Is there a complete gap above band 6 of a simple cubic lattice with space group Pm3̄n?

An atom in the infinite continuum has H = −∇² + V with

V = 0.6 [cos(x + y) + cos(x − y) + cyclic] + 0.8 (cos 2x cos y − cos 2x cos z + cyclic).

Lengths are in units of a/2π and energies of (2πħ/a)²/2m, for a cube of side a. Reciprocal vectors G = (h, j, l) have integer entries, and |G|² = h² + j² + l². Bound Δ = min E₇(k) − max E₆(k), over the whole Brillouin zone of the primitive cell. “+ cyclic” adds the two images, under x → y → z → x, of all the terms before it in its sum.

Bounds are rounded outwards (lower ones down, upper ones up), and squared distances are rounded up. Percentages and bounds on Δ come from the printed numbers, unless marked “before rounding” or “by slope”.

Term by term V ≥ −(0.6×6 + 0.8×6) = −8.4, and subdividing the cell proves V ≥ v = −4.41. Treated as separate oscillators (uncertified), the wells give Δ ≈ 3.5.

well at (in units of π) | per primitive cell | V | curvatures κ | quanta √(2κ) | lowest level
(0, 1, 1/2) | 6 | −4.40 | 6.00, 6.00, 6.40 | 3.46, 3.46, 3.58 | 0.85

Symmetry and time reversal leave 1/48 of the zone, a tetrahedron with corners Γ = (0, 0, 0), X = (1/2, 0, 0), M = (1/2, 1/2, 0) and R = (1/2, 1/2, 1/2), where |k|² ≤ 3/4. Plane waves up to a cutoff give upper bounds. On the rest H(k) ≥ d(G) = (|G| − |k|max)² − 4.41. If every d exceeds 1.4, subtracting Σ V|G⟩⟨G|V/(d − 1.4) over them (Schur) gives a lower matrix, whose levels below 1.4 are lower bounds at every k. Where a coarse search puts the edges, the two matrices give:

G² up to | waves | least d | E₆ at M | E₇ at R
3 | 27 | (√4 − 0.866)² − 4.41 ≈ −3.1 | ≤ 0.556, no lower bound | ≤ 1.384, no lower bound
6 | 81 | (√8 − 0.866)² − 4.41 ≈ −0.6 | ≤ 0.241, no lower bound | ≤ 1.166, no lower bound
10 | 147 | (√11 − 0.866)² − 4.41 ≈ 1.6 | [−1.306, 0.169] | [−0.514, 1.118]
16 | 257 | (√17 − 0.866)² − 4.41 ≈ 6.2 | [0.095, 0.111] | [1.0863, 1.0916]
22 | 461 | (√24 − 0.866)² − 4.41 ≈ 11.9 | [0.10424, 0.10505] | [1.08934, 1.08987]

With 461 waves, the symmetry points and corners show that Δ ≤ 1.09 − 0.104 = 0.986:

k | levels for V = 0 | lower bands, roughly | E₆ | E₇
Γ | 0, 1 (×6) | −0.68, −0.25, −0.25, 0.08, 0.08 | [0.080, 0.081] | [1.301, 1.302]
X | 1/4 (×2), 5/4 (×8) | −0.51, −0.51, −0.10, −0.10, 0.09 | [0.093, 0.095] | [1.204, 1.206]
M | 1/2 (×4), 3/2 (×8) | −0.43, −0.38, −0.24, −0.24, −0.003 | [0.104, 0.106] | [1.263, 1.264]
R | 3/4 (×8) | −0.23, −0.23, −0.23, −0.22, −0.22 | [−0.226, −0.224] | [1.089, 1.090]

In between, use that H(k) − |k|² is affine in k. Cut the domain into eight cells and freeze the six lowest states of each centre. Their top Ritz value is at least E₆ and convex in k, so the corners prove E₆ ≤ 0.220:

corners (worst 6 cells) | top Ritz value there
(1/4, 1/4, 1/4), (1/2, 1/4, 1/4), M, (1/2, 1/2, 1/4) | 0.075, 0.024, 0.220, 0.011
(1/4, 1/4, 1/4), X, (1/2, 1/4, 0), (1/2, 1/4, 1/4) | 0.085, 0.207, 0.154, 0.046
(1/4, 1/4, 0), X, (1/2, 1/4, 0), (1/4, 1/4, 1/4) | 0.127, 0.206, 0.134, 0.115
Γ, (1/4, 0, 0), (1/4, 1/4, 0), (1/4, 1/4, 1/4) | 0.196, 0.138, 0.124, 0.134
(1/4, 1/4, 1/4), (1/2, 1/4, 0), M, (1/2, 1/4, 1/4) | 0.079, 0.156, 0.195, 0.038
(1/4, 0, 0), X, (1/4, 1/4, 0), (1/4, 1/4, 1/4) | 0.142, 0.182, 0.125, 0.124

For E₇, cut the domain afresh, and in each cell add to the lower matrix a large multiple of the projector on the centre's six lowest states. That has rank six, so the least eigenvalue μ is still at most E₇. For any point c, μ − |k − c|² is concave in k, so its least value at the corners bounds the whole cell. With rounded entries this gives E₇ ≥ 1.064:

corners (worst 6 cells) | μ there | c | squared distance to c | least difference
(1/4, 1/4, 1/4), X, M, (1/2, 1/4, 1/4) | 1.208, 1.084, 1.199, 1.217 | (0.5, 0.14, 0) | 0.138, 0.020, 0.130, 0.075 | 1.064
Γ, X, (1/4, 1/4, 0), (1/4, 1/4, 1/4) | 1.151, 1.109, 1.192, 1.221 | (0.29, 0, 0) | 0.085, 0.045, 0.065, 0.127 | 1.064
(3/8, 3/8, 3/8), (1/2, 3/8, 3/8), (1/2, 1/2, 1/4), R | 1.144, 1.131, 1.167, 1.072 | R | 0.047, 0.032, 0.063, 0 | 1.072
(1/4, 1/4, 0), X, (1/2, 1/4, 0), (1/4, 1/4, 1/4) | 1.189, 1.109, 1.186, 1.208 | (0.44, 0.06, 0.06) | 0.076, 0.011, 0.044, 0.109 | 1.098
(3/8, 3/8, 3/8), (1/2, 1/4, 1/4), (1/2, 1/2, 1/4), (1/2, 3/8, 3/8) | 1.145, 1.225, 1.166, 1.131 | (0.49, 0.38, 0.38) | 0.014, 0.034, 0.032, 0.001 | 1.130
(1/4, 1/4, 1/4), (1/2, 1/4, 1/4), M, (1/2, 1/2, 1/4) | 1.215, 1.212, 1.166, 1.164 | (0.43, 0.43, 0.13) | 0.080, 0.052, 0.027, 0.025 | 1.135

Conversely, E₆ ≥ 0.10424 at M and E₇ ≤ 1.08987 at R, so Δ ≤ 0.98563. The slack is the distance to that, as a share of its size. Now bisect the worst cell repeatedly, each half keeping its parent's bound if that is better. Here the corner values and distances aren't rounded. For comparison, the last column uses only that √(E + 4.41) has slope at most 1 in k, with at least as many cells.

cells | max E₆ ≤ | min E₇ ≥ | Δ ≥ | slack | time | Δ ≥, by slope
1 + 1 | 0.482 | 0.751 | 0.269 | 73% | 0.3 s | −3.034
8 + 8 | 0.220 | 1.066 | 0.846 | 14% | 2.7 s | −1.023
40 + 40 | 0.139 | 1.089 | 0.950 | 3.6% | 13 s | −0.164
200 + 40 | 0.1081 | 1.0893 | 0.9812 | 0.45% | 20 s | 0.334
800 + 40 | 0.1051 | 1.0893 | 0.9842 | 0.15% | 50 s | 0.635

So 0.9842 ≤ Δ ≤ 0.98563, and the gap is complete. Before rounding, the cutoff's uncertainty in the two levels behind the upper bound makes up nearly all of this interval. Discarding the cells whose bounds rule them out puts the minimum within 0.032 of R, up to symmetry. The oscillator estimate is about 3.6 times the gap.

The same proof at other depths gives:

V scaled by | max E₆ | min E₇ | Δ
0.25 | [1.280, 1.284] | [0.935, 0.936] | [−0.349, −0.344]
0.5 | [0.970, 0.971] | [1.048, 1.049] | [0.077, 0.079]
0.75 | [0.573, 0.575] | [1.097, 1.098] | [0.522, 0.525]
1 | [0.10424, 0.1051] | [1.0893, 1.08987] | [0.9842, 0.98563]

The gap opens between 0.25 and 0.5 times this depth.